Charge transfer with three strictly correlated electrons on 8 sites of a Lieb lattice

A finite lattice model has three electrons, at most one per site. The sites are A (0,0), B (1,0), C (2,0), D (1,1), E (3,1), F (1,2), G (2,2), H (3,2):

  A B C
    D   E
    F G H

The Coulomb pair energy 60/r is rounded to w = 60, 42, 30, 27, 21, 19, 17 at squared distances r² = 1, 2, 4, 5, 8, 10, 13. For 0 ≤ x ≤ 0.9 the mean occupations are ρ = A 0.1 + x, B 0.2, C 0.4, D 0.3, E 1 − x, F 0.2, G 0.3, H 0.5. A plan is a mixture of configurations (lists of occupied sites) with these means, and V(x) is the least mean repulsion of any plan.

The pair energies are
   B  C  D  E  F  G  H
A 60 30 42 19 27 21 17
B    60 60 27 30 27 21
C       42 42 27 30 27
D          30 60 42 27
E             27 42 60
F                60 30
G                   60

Lower bounds. For a potential u on the sites, let c be the least of repulsion minus summed u over the 56 configurations. Averaging over a plan gives V(x) ≥ c + Σ u_i ρ_i(x), a line of slope u_A − u_E. Each u below is optimal at the stated x, and a configuration that attains c is in brackets.
1. At x = 0, u = (0, 14, 32, 23, 53, 11, 29, 41) has c = 82 − 82 = 0 (AEG) and Σuρ = 106.9 − 53x, so V ≥ 106.9 − 53x.
2. At x = 0.9, u = (27, 38, 14, 26, 3, 10, 7, 0) has c = 98 − 65 = 33 (ABH) and Σuρ = 30.8 + 24x, so V ≥ 63.8 + 24x.
3. Lines 1 and 2 cross at x ≈ 0.56, where u = (0, 11, 10, 22, 11, 6, 15, 8) has c = 81 − 25 = 56 (ACG) and Σuρ = 33.5 − 11x, so V ≥ 89.5 − 11x.
4. Lines 1 and 3 cross at x ≈ 0.41, where u = (0, 11, 10, 22, 31, 6, 15, 28) has c = 74 − 38 = 36 (ACH) and Σuρ = 63.5 − 31x, so V ≥ 99.5 − 31x.
5. Lines 2 and 3 cross at x ≈ 0.73, where u = (17, 28, 4, 16, 5, 0, 9, 2) has c = 98 − 47 = 51 (ABH) and Σuρ = 22.4 + 12x, so V ≥ 73.4 + 12x.
6. Lines 1 and 4 cross at x ≈ 0.34, where u = (0, 13, 25, 22, 46, 10, 21, 34) has c = 74 − 59 = 15 (ACH) and Σuρ = 90.5 − 46x, so V ≥ 105.5 − 46x.

Upper bounds. At both ends, and wherever the highest line changes, a plan attains it:
x = 0: 0.3 DEH + 0.2 BEH + 0.2 CEF + 0.2 CEG + 0.1 AEG costs 0.3·117 + 0.2·108 + 0.2·96 + 0.2·114 + 0.1·82 = 106.9.
Lines 1 and 6, x = 1.4/7 = 0.2: 0.3 AEG + 0.2 BEH + 0.2 CDH + 0.2 CEF + 0.1 DEH costs 0.3·82 + 0.2·108 + 0.2·96 + 0.2·96 + 0.1·117 = 96.3.
Lines 6 and 4, x = 6/15 = 0.4: 0.3 AEG + 0.2 ACH + 0.2 BEF + 0.2 CDH + 0.1 DEH costs 0.3·82 + 0.2·74 + 0.2·84 + 0.2·96 + 0.1·117 = 87.1.
Lines 4 and 3, x = 10/20 = 0.5: 0.3 AEG + 0.2 ACH + 0.2 BEF + 0.2 CDH + 0.1 ADH costs 0.3·82 + 0.2·74 + 0.2·84 + 0.2·96 + 0.1·86 = 84.
Lines 3 and 5, x = 16.1/23 = 0.7: 0.3 ADH + 0.2 ACG + 0.2 ACH + 0.2 BEF + 0.1 AEG costs 0.3·86 + 0.2·81 + 0.2·74 + 0.2·84 + 0.1·82 = 81.8.
Lines 5 and 2, x = 9.6/12 = 0.8: 0.3 ACG + 0.3 ADH + 0.1 ABH + 0.1 ACH + 0.1 AEF + 0.1 BEF costs 0.3·81 + 0.3·86 + 0.1·98 + 0.1·74 + 0.1·73 + 0.1·84 = 83.
x = 0.9: 0.3 ACG + 0.3 ADH + 0.2 ABH + 0.1 ACF + 0.1 AEF costs 0.3·81 + 0.3·86 + 0.2·98 + 0.1·84 + 0.1·73 = 85.4.
Mixing neighbouring plans attains it in between, so V is exact throughout. Its greatest sag below its end-to-end chord is 10.96, and relative to that the largest gap was 56% with 2 lines, 16% with 3 and 8.7% with 4 or 5.

At a kink two potentials are optimal, so their difference stops a combination of counts n from fluctuating:
x | slope | in every optimal plan
0.2 | −53 → −46 | 7n(A) + 6n(BDF) − n(G) = 6, and also n(ABDF) = 1
0.4 | −46 → −31 | 15n(AD) + 13n(B) + 11n(F) + 9n(GH) = 24, and also n(CE) = 1
0.5 | −31 → −11 | n(EH) = 1
0.7 | −11 → 12 | n(AB) = 1
0.8 | 12 → 24 | n(EGH) = 1
For any bias b between −11 and 12, V(x) − bx is least at x = 0.7.